Lowest subband of a wire with a stepped section with 200 meV barriers

In this cross-section the outer rectangles reach to infinity. The inner columns are 8, 8 and 4 nm wide, and the inner rows, from the top, 4 and 4 nm high.

  1    2    3    4    5
  6   [7]   8   [9]  10
 11  [12] [13] [14]  15
 16   17   18   19   20

Brackets mark the well material, with V = 0 and effective mass m = 0.2. Elsewhere V = 200 meV and m = 0.22. Bound the lowest level E of −∇·c∇ + V in the plane, where c = (38.1/m) meV·nm². Then bound the probabilities of some well-occupied rectangles.

Bounds, including those on probabilities, are rounded outwards (lower ones down, upper ones up). Gaps and the probabilities' ranges come from the printed bounds.

In meV and nm, c = 190.5 in the well and 173.2 outside. Motion along any one column or row costs at least that line's one-dimensional lowest level ε.

line | well widths | ε ≥
column 1, 6, 11, 16 | no well | 200
column 2, 7, 12, 17 | 8 nm | 18.5
column 3, 8, 13, 18 | 4 nm | 50.1
column 4, 9, 14, 19 | 8 nm | 18.5
column 5, 10, 15, 20 | no well | 200
row 1, 2, 3, 4, 5 | no well | 200
row 6, 7, 8, 9, 10 | 8 nm and 4 nm | 18.5
row 11, 12, 13, 14, 15 | 20 nm | 3.8
row 16, 17, 18, 19, 20 | no well | 200

With ε as the potential along the other axis, and the smaller c throughout, the adiabatic bound is E ≥ 31.3 by columns and 27.6 by rows. Hard walls around an 8×8 nm rectangle give E ≤ 190.5×π²/32 ≤ 58.8, already a bound state.

Hersch's method gives each shared border its own number p, and adds p∫ψ² over that border to the energy on one side and −p∫ψ² on the other, which changes nothing in total. Each rectangle then separates into intervals with these Robin coefficients at their ends (c∂ψ/∂n + pψ = 0), and E is at least the lowest rectangle's level. The table gives each interval's two coefficients and its ground state, with rounded constants and coordinates measured within the rectangle, and adds up the exact levels, each rounded down.

rectangle | x ends: ground state | y ends: ground state | level ≥
1 | (open, −121): exp(0.699x) | (−119, open): exp(−0.687y) | 200 − 84.6 − 81.8 = 33.6
2 | (121, 149): sin(0.300(8−x) + 0.34) | (−177, open): exp(−1.02y) | 200 + 15.5 − 181.0 = 34.5
3 | (−149, −143): cosh(0.860(8−x) − 1.9) | (−81, open): exp(−0.468y) | 200 − 128.3 − 37.9 = 33.8
4 | (143, 97): sin(0.478x + 0.52) | (−189, open): exp(−1.09y) | 200 + 39.5 − 206.3 = 33.2
5 | (−97, open): exp(−0.560x) | (−139, open): exp(−0.803y) | 200 − 54.4 − 111.6 = 34.0
6 | (open, −178): exp(1.03x) | (8, 119): sin(0.320(4−y) + 0.44) | 200 − 183.0 + 17.7 = 34.7
7 | (178, 127): sin(0.301x + 0.31) | (−6, 177): sin(0.290(4−y) + 0.30) | 17.2 + 16.0 = 33.2
8 | (−127, −117): cosh(0.734(8−x) − 1.6) | (−112, 81): cosh(0.648(4−y) + 0.91) | 200 − 93.3 − 72.7 = 34.0
9 | (117, 177): sin(0.494(4−x) + 0.49) | (−57, 189): sinh(0.257(4−y) + 0.27) | 46.4 − 12.7 = 33.7
10 | (−177, open): exp(−1.02x) | (−4, 139): sin(0.287(4−y) + 0.34) | 200 − 181.0 + 14.2 = 33.2
11 | (open, −175): exp(1.01x) | (118, −8): sin(0.258y + 0.36) | 200 − 176.9 + 11.5 = 34.6
12 | (175, 47): sin(0.258x + 0.27) | (174, 6): sin(0.330y + 0.35) | 12.6 + 20.7 = 33.3
13 | (−47, 40): cosh(0.247(8−x) + 1.3) | (168, 112): sin(0.487y + 0.50) | −11.7 + 45.0 = 33.3
14 | (−40, 178): sinh(0.0878(4−x) + 0.094) | (158, 57): sin(0.427y + 0.48) | −1.5 + 34.6 = 33.1
15 | (−178, open): exp(−1.03x) | (117, 4): sin(0.305y + 0.42) | 200 − 183.0 + 16.1 = 33.1
16 | (open, −122): exp(0.704x) | (open, −118): exp(0.681y) | 200 − 86.0 − 80.5 = 33.5
17 | (122, 25): sin(0.228x + 0.31) | (open, −174): exp(1.00y) | 200 + 8.9 − 174.9 = 34.0
18 | (−25, 64): sinh(0.127(8−x) + 0.36) | (open, −168): exp(0.970y) | 200 − 2.8 − 163.0 = 34.2
19 | (−64, 123): sinh(0.356(4−x) + 0.55) | (open, −158): exp(0.912y) | 200 − 21.9 − 144.2 = 33.9
20 | (−123, open): exp(−0.710x) | (open, −117): exp(0.676y) | 200 − 87.4 − 79.1 = 33.5

Hence E ≥ 33.1, set by rectangles 14 and 15. Subdividing tightens this. Each row below uses the optimal p on its grid for the lower bound, and Rayleigh–Ritz with piecewise biquadratic functions for the upper one. Those end in exponential tails.

parts per inner side | per open side | numbers p | lower | upper | gap/upper | time
1 | 1 | 31 | 33.36 | 34.51 | 3.3% | 9 ms
2 | 2 | 142 | 33.63 | 34.16 | 1.6% | 30 ms
4 | 4 | 604 | 33.83 | 33.98 | 0.44% | 70 ms
8 | 8 | 2488 | 33.909 | 33.944 | 0.10% | 0.3 s
16 | 17 | 10676 | 33.9321 | 33.9406 | 0.025% | 1.8 s

Against 33.9406, the adiabatic 31.3 is 7.8% too low, Hersch's 33.1 is 2.5% too low, and the hard-wall value is 1.73 times as high.

Add a potential ±v where the ground state has probability P. As a trial state it gives E(±v) ≤ E ± vP, so with E ≤ 33.9406, Hersch's lower bounds on E(+v) and E(−v) confine P.

place | v | E(+v) ≥ | E(−v) ≥ | proved range of P | best trial state
12 | 2 | 34.8568 | 32.9387 | 45.8% to 50.1% | 48.0%
7 | 2 | 34.7182 | 33.0719 | 38.8% to 43.5% | 41.2%
13 | 2 | 34.0405 | 33.7664 | 4.9% to 8.8% | 6.7%
the barrier | 5 | 34.1025 | 33.7106 | 3.2% to 4.6% | 3.9%